The equation of state of the infinite-U Hubbard model on a chain with triangles and three sites per cell

Spin-½ electrons move on an infinite one-dimensional lattice with sites A, B and C in each cell, and the operators c are projected so that no site is doubly occupied. Each cell's bonds, with the far end's cell offset in brackets, are of four types:
  α: A–C, A–C(1)
  β: B–C
  γ: A–A(1)
  δ: C–C(1)
Coordination numbers are 4 for A, 1 for B, and 5 for C.

  H = −Σ_bonds t T_ij,

with T_ij = Σ_σ (c†_iσ c_jσ + h.c.) and n_i = n_i↑ + n_i↓. Here t = 1. Let e(n) be the ground-state energy per site at n electrons per site. What do bounds on it prove about the chemical potential, the charge gap at n = 1/3 and phase separation?

Bounds are rounded outwards (lower ones down, upper ones up), the lines' intercepts down and trial values Φ up. Percentages come from the printed numbers.

Lower bounds come from Anderson's argument. In a symmetry-averaged state equivalent terms have equal means, so one cell of H − μ Σ n_i has the same mean as any cluster operator h with the same total coefficient for each type of term. That mean is at least the lowest level of h over all particle numbers. The coefficients are optimized on the sites A0 C0 A1 B1 C1, and then on A0 C0 A1 C1 A2 B2 C2 A3 C3 C4, there with T_ij and S_i·S_j allowed on further pairs (S_i the spin at i), in 7 s a point. Sites are named by position, so B1 is site B of cell 1. Upper bounds are from matrix-product states of bond dimension up to 56. The gap between the two is given relative to the energy that the upper bound gains over uncorrelated sites, filled at random. These have energy 0.

At n = 1/3, with sites numbered from 1 as listed, the coefficients on five sites, at μ = −1.63, round to
  h = −0.35 T_12 − 0.94 T_15 − 0.71 T_35 − T_45 − T_13 − T_25 + 0.86 n_1 + 0.77 n_3 + 1.63 n_4 + 0.6 n_2 + 1.03 n_5.
With 0, 1, 2, … electrons the lowest levels are about 0.00, −1.339, −1.336, −0.06, 1.77, 4.89. The proved minimum gives e ≥ [−1.3392 − 1.63]/3 ≥ −0.990. A separate certificate, not shown, has less rounded coefficients, and its own minimum over all particle numbers gives −0.989.

The table's other lower bounds, including all those on 10 sites, come from separate certificates that are not shown. Unless stated otherwise, what follows uses the better lower bound in each row. Each certificate holds at every density, as a line of slope μ below e(n).
n | lower bound, 5 sites | lower bound, 10 sites | upper bound | gap | the better bound's line
1/9 | −0.459 | −0.434 | −0.419 | 3.6% | −0.062 − 3.348n
1/6 | −0.688 | −0.603 | −0.574 | 5.1% | −0.218 − 2.315n
1/3 | −0.989 | −0.850 | −0.794 | 7.1% | −0.612 − 0.714n
4/9 | −1.030 | −0.875 | −0.823 | 6.3% | −0.892 + 0.038n
1/2 | −1.024 | −0.870 | −0.826 | 5.3% | −0.929 + 0.117n
2/3 | −0.972 | −0.806 | −0.765 | 5.4% | −1.435 + 0.943n
7/9 | −0.740 | −0.645 | −0.612 | 5.4% | −2.241 + 2.052n
5/6 | −0.608 | −0.520 | −0.494 | 5.3% | −2.546 + 2.431n
8/9 | −0.406 | −0.369 | −0.351 | 5.1% | −2.974 + 2.93n
Exactly, e(0) = 0.

Since e is convex, its slopes on either side of n lie between those of any chords to a lower and a higher density. The best chords give:
  n = 1/9: μ ≥ (−0.434 − 0)/(1/9) ≥ −3.91 and μ ≤ (−0.574 + 0.434)/(1/18) ≤ −2.52
  n = 1/6: μ ≥ (−0.603 + 0.419)/(1/18) ≥ −3.32 and μ ≤ (−0.794 + 0.603)/(1/6) ≤ −1.14
  n = 1/3: μ ≥ (−0.850 + 0.574)/(1/6) ≥ −1.66 and μ ≤ (−0.826 + 0.850)/(1/6) ≤ 0.15
  n = 4/9: μ ≥ (−0.875 + 0.794)/(1/9) ≥ −0.73 and μ ≤ (−0.765 + 0.875)/(2/9) ≤ 0.50
  n = 1/2: μ ≥ (−0.870 + 0.794)/(1/6) ≥ −0.46 and μ ≤ (−0.765 + 0.870)/(1/6) ≤ 0.63
  n = 2/3: μ ≥ (−0.806 + 0.826)/(1/6) ≥ 0.12 and μ ≤ (−0.612 + 0.806)/(1/9) ≤ 1.75
  n = 7/9: μ ≥ (−0.645 + 0.765)/(1/9) ≥ 1.08 and μ ≤ (−0.351 + 0.645)/(1/9) ≤ 2.65
  n = 5/6: μ ≥ (−0.520 + 0.612)/(1/18) ≥ 1.65 and μ ≤ (−0.351 + 0.520)/(1/18) ≤ 3.05
  n = 8/9: μ ≥ (−0.369 + 0.494)/(1/18) ≥ 2.25
The charge gap at n = 1/3, the jump of the slope, is at most 0.15 + 1.66 = 1.81. Chords cannot show that it is positive.

If two densities coexist, e is linear between them. That rules out these pairs, and any that enclose them:
  0 and 1/6: mixed with weights 1/3 and 2/3, they have energy at least −0.402, but e(1/9) ≤ −0.419;
  1/9 and 1/3: mixed with weights 3/4 and 1/4, they have energy at least −0.538, but e(1/6) ≤ −0.574;
  1/6 and 4/9: mixed with weights 2/5 and 3/5, they have energy at least −0.767, but e(1/3) ≤ −0.794;
  1/2 and 7/9: mixed with weights 2/5 and 3/5, they have energy at least −0.735, but e(2/3) ≤ −0.765;
  2/3 and 8/9: mixed with weights 1/2 and 1/2, they have energy at least −0.588, but e(7/9) ≤ −0.612.

At a given μ the density minimizes e − μn. A line a + sn and a trial value Φ of e − μn then require a + (s − μ)n ≤ Φ.
  At μ = −2 the state with n = 1/6 reaches −0.240, so n ≥ (−0.240 + 0.062)/(−3.348 + 2) ≥ 0.13 and n ≤ (−0.240 + 0.612)/(−0.714 + 2) ≤ 0.29.
  At μ = −1 the state with n = 1/3 reaches −0.460, so n ≥ (−0.460 + 0.218)/(−2.315 + 1) ≥ 0.18 and n ≤ (−0.460 + 0.892)/(0.038 + 1) ≤ 0.42.
  At μ = 0.5 the state with n = 2/3 reaches −1.098, so n ≥ (−1.098 + 0.892)/(0.038 − 0.5) ≥ 0.44 and n ≤ (−1.098 + 2.241)/(2.052 − 0.5) ≤ 0.74.
  At μ = 1.5 the state with n = 7/9 reaches −1.778, so n ≥ (−1.778 + 1.435)/(0.943 − 1.5) ≥ 0.61 and n ≤ (−1.778 + 2.546)/(2.431 − 1.5) ≤ 0.83.